Free energy of the Ising antiferromagnet in a field on the triangular lattice with second neighbours

The infinite triangular lattice with second neighbours has a site at each integer (x,y). Bonds join sites that differ by (1,0), (0,1), (1,−1), (1,1), (2,−1) or (1,−2). Each site has a spin + or −, and δᵢⱼ is 1 for equal spins and 0 otherwise, while uᵢ is 1 for + and 0 for −. The Boltzmann weight has a factor (4/5)^δᵢⱼ for each bond and 5^uᵢ for each site. Up to a shift of the energy's zero, that is H = −ΣJσᵢσⱼ − hΣσᵢ with βJ = −0.112 and βh = 0.805. Z sums these weights on a box of N sites with free boundaries. Bound p = lim (ln Z)/N, which is −βf per site.

Bounds are rounded outwards (lower ones down, upper ones up). Gaps and percentages come from the printed numbers.

Give the states +, − independent probabilities (2/3, 1/3) on every site. By Gibbs–Bogoliubov, p is at least any state's entropy plus its mean log weight, here 0.6365 + (10/3) ln(4/5) + (2/3) ln 5, so p ≥ 0.9656.

Order the sites by y, then x, and write the weight as a product of one factor W per site, which depends on that site and on a few earlier ones, its shield. Summing over the last site turns its W into a number R(shield), and so on backwards, so each site multiplies Z by between min R and max R. Moving a positive factor from some sites in one W to their translates in another leaves p unchanged, and can make R more even. Site 0 is the origin, and its shield is the first k of 1, 2, … = (−1,0), (2,−1), (1,−1), (0,−1), (−1,−1), (1,−2), (−2,0), (3,−1), (−3,0), (2,−2), (4,−1), (3,−2), (−4,0).

With nothing moved, only the sites that interact with site 0 matter.
W = (4/5)^(δ₀₁ + δ₀₂ + δ₀₃ + δ₀₄ + δ₀₅ + δ₀₆) · 5^u₀. The 64 sums run from R(++++++) = 1.311 + 1 = 2.311 to R(−−−−−−) = 5.000 + 0.262 = 5.262.
Hence, rounding outwards, 2.310 ≤ e^p ≤ 5.263, and 0.837 ≤ p ≤ 1.661.

At k = 6, move factors from 1 to 0; 2 to 0; 4 to 0; 5 to 0 and 6 to 0.
W = (4/5)^(δ₀₁ + δ₀₂ + δ₀₃ + δ₀₄ + δ₀₅ + δ₀₆) · 5^u₀ · (8/9)^(5u₀ − u₁ − u₂ − u₄ − u₅ − u₆). The 64 sums run from R(+++−−−) = 1.798 + 0.648 = 2.446 to R(++++++) = 1.311 + 1.802 = 3.113.
Hence, rounding outwards, 2.445 ≤ e^p ≤ 3.113, and 0.894 ≤ p ≤ 1.136.

Next, arbitrary moved factors are optimized for each side separately, the lower one by a local search. The upper bound is then the Markov entropy decomposition, which replaces the entropy per site by that of a site given its shield. Gaps are relative to Δ = p − 0.8284, the gain over uniformly random states, which is 0.160 at the midpoint of the best bounds.
k | shield states | p ≥ | p ≤ | gap/Δ | time
6 | 64 | 0.972 | 1.008 | 23% | 0.2 s
7 | 128 | 0.978 | 1.002 | 15% | 0.2 s
8 | 256 | 0.979 | 1.002 | 14% | 0.2 s
9 | 512 | 0.982 | 0.997 | 9.4% | 0.3 s
10 | 1,024 | 0.9858 | 0.9908 | 3.1% | 1 s
11 | 2,048 | 0.9858 | 0.9901 | 2.7% | 3 s
12 | 4,096 | 0.9876 | 0.9893 | 1.1% | 11 s
13 | 8,192 | 0.9876 | 0.9892 | 1.0% | 41 s

Adding (2,−2) at k = 10 divides the gap by 3.0. The Bethe approximation, 0.9948, lies 3.5% of Δ above the best upper bound. At k = 9, the upper bound is 1.661 with nothing moved, 1.126 with one-site factors, 0.998 with pairs and 0.997 with triples, as with all factors.

The local distribution that attains the k = 13 upper bound has, uncertified, ⟨δᵢⱼ⟩ = 0.521 and ⟨uᵢ⟩ = 0.662, against 0.556 and 0.667 in the product state. With the weight 5^(uᵢ) changed to w^(uᵢ), the bounds on p are these.
w | product state ≥ | k = 9 ≥ | k = 9 ≤
2 | 0.395 | 0.414 | 0.433
3 | 0.637 | 0.655 | 0.672
4 | 0.818 | 0.836 | 0.852
5 | 0.965 | 0.982 | 0.997
6 | 1.089 | 1.105 | 1.119
8 | 1.291 | 1.306 | 1.318
15 | 1.759 | 1.7721 | 1.7796